Temple and Schur bounds for Mn₂Cu₂ as an open chain of 4

Sites 1, 4 are Mn²⁺ (s = 5/2); sites 2, 3 are Cu²⁺ (s = 1/2). H = Σ J Sᵢ·Sⱼ over 3 bonds (model values, cm⁻¹):
J = 20 on 1–2, 3–4
J = −12 on 2–3
Bound E(S), the lowest energy of total spin S, and find the ground state's spin.

Bounds are rounded outwards (lower ones down, upper ones up), and the squared elements w and the terms of Schur's sum are rounded up. Errors and differences come from the printed numbers.

With S(…) summing spins, H is H₀ = 20 S₁·S₂ + 20 S₃·S₄ plus V = −12 S₂·S₃. If S(1,2) and S(3,4) have spins a and b, H₀ has Kambe's levels ε = 10 a(a+1) + 10 b(b+1) − 190. Also −12 S₂·S₃ ≥ −12×(1/2)×(1/2) = −3.

By Weyl, a sector's nth level is at least its nth ε − 3; ρ is this bound for n = 2. Its first Kambe state has ⟨H⟩ = η ≥ E, where each bond of V adds J × projection factors × the dot product of the groups it joins. V's squared elements w to other states follow from 6j symbols, and only nonzero ones are listed. Temple gives E ≥ η − Σw/(ρ − η) if η < ρ. The Schur complement gives E ≥ L if L < ρ and Σ w/(ε − 3 − L) ≤ η − L.

S = 4, 4 multiplets: (a, b) = (2, 2) at ε = −70, (2, 3) at −10, (3, 2) at −10, (3, 3) at 50.
  η = −70 − 12×(−1/6)×(−1/6)×4 = −214/3, between −71.3334 and −71.3333, and ρ = −13.
  To (2, 3) at −10: w = 12²×25/648 < 5.556
  To (3, 2) at −10: w = 12²×25/648 < 5.556
  To (3, 3) at 50: w = 12²×55/1296 < 6.112
  Temple: E ≥ −71.3334 − 17.224/58.3333 ≥ −71.629.
  Schur: L = −71.575 works, as 5.556/58.575 + 5.556/58.575 + 6.112/118.575 ≤ 0.0949 + 0.0949 + 0.0516 = 0.2414 ≤ 0.2416.

S = 3, 4 multiplets: (a, b) = (2, 2) at ε = −70, (2, 3) at −10, (3, 2) at −10, (3, 3) at 50.
  η = −70 + 0 = −70, and ρ = −13.
  To (2, 3) at −10: w = 12²×1/24 = 6
  To (3, 2) at −10: w = 12²×1/24 = 6
  To (3, 3) at 50: w = 12²×5/48 = 15
  Temple: E ≥ −70 − 27/57 ≥ −70.474.
  Schur: L = −70.338 works, as 6/57.338 + 6/57.338 + 15/117.338 ≤ 0.1047 + 0.1047 + 0.1279 = 0.3373 ≤ 0.338.

S = 2, 4 multiplets: (a, b) = (2, 2) at ε = −70, (2, 3) at −10, (3, 2) at −10, (3, 3) at 50.
  η = −70 − 12×(−1/6)×(−1/6)×(−3) = −69, and ρ = −13.
  To (2, 3) at −10: w = 12²×1/36 = 4
  To (3, 2) at −10: w = 12²×1/36 = 4
  To (3, 3) at 50: w = 12²×1/6 = 24
  Temple: E ≥ −69 − 32/56 ≥ −69.572.
  Schur: L = −69.349 works, as 4/56.349 + 4/56.349 + 24/116.349 ≤ 0.071 + 0.071 + 0.2063 = 0.3483 ≤ 0.349.

S = 1, 4 multiplets: (a, b) = (2, 2) at ε = −70, (2, 3) at −10, (3, 2) at −10, (3, 3) at 50.
  η = −70 − 12×(−1/6)×(−1/6)×(−5) = −205/3, between −68.3334 and −68.3333, and ρ = −13.
  To (2, 3) at −10: w = 12²×7/648 < 1.556
  To (3, 2) at −10: w = 12²×7/648 < 1.556
  To (3, 3) at 50: w = 12²×35/162 < 31.12
  Temple: E ≥ −68.3334 − 34.232/55.3333 ≥ −68.953.
  Schur: L = −68.659 works, as 1.556/55.659 + 1.556/55.659 + 31.12/115.659 ≤ 0.028 + 0.028 + 0.2691 = 0.3251 ≤ 0.3256.

Diagonalization certifies −71.5442 ≤ E(4) ≤ −71.5441. Errors from that upper end, relative to η − E ≈ −71.3333 + 71.5441 = 0.2108, with Schur and Ritz keeping the lowest Kambe states exactly:
  Weyl: ≥ −73 (691%)
  Temple: ≥ −71.629 (40%)
  1 state: ≥ −71.575 (15%), ≤ −71.3333 (100%)
  3 states: ≥ −71.5454 (0.62%), ≤ −71.503 (19%)
Second-order perturbation theory, −71.3333 − 5.556/60 − 5.556/60 − 6.112/120 ≈ −71.569, is too low by 12% of η − E.

For other spins Weyl gives E(0) ≥ −73 from (2, 2), E(5) ≥ −13 from (2, 3), E(6) ≥ 47 from (3, 3). Schur improves that to E(0) ≥ −68.304. So S = 4 is lowest, by between −70.338 + 71.5441 = 1.2061 and −70 + 71.5442 = 1.5442 cm⁻¹.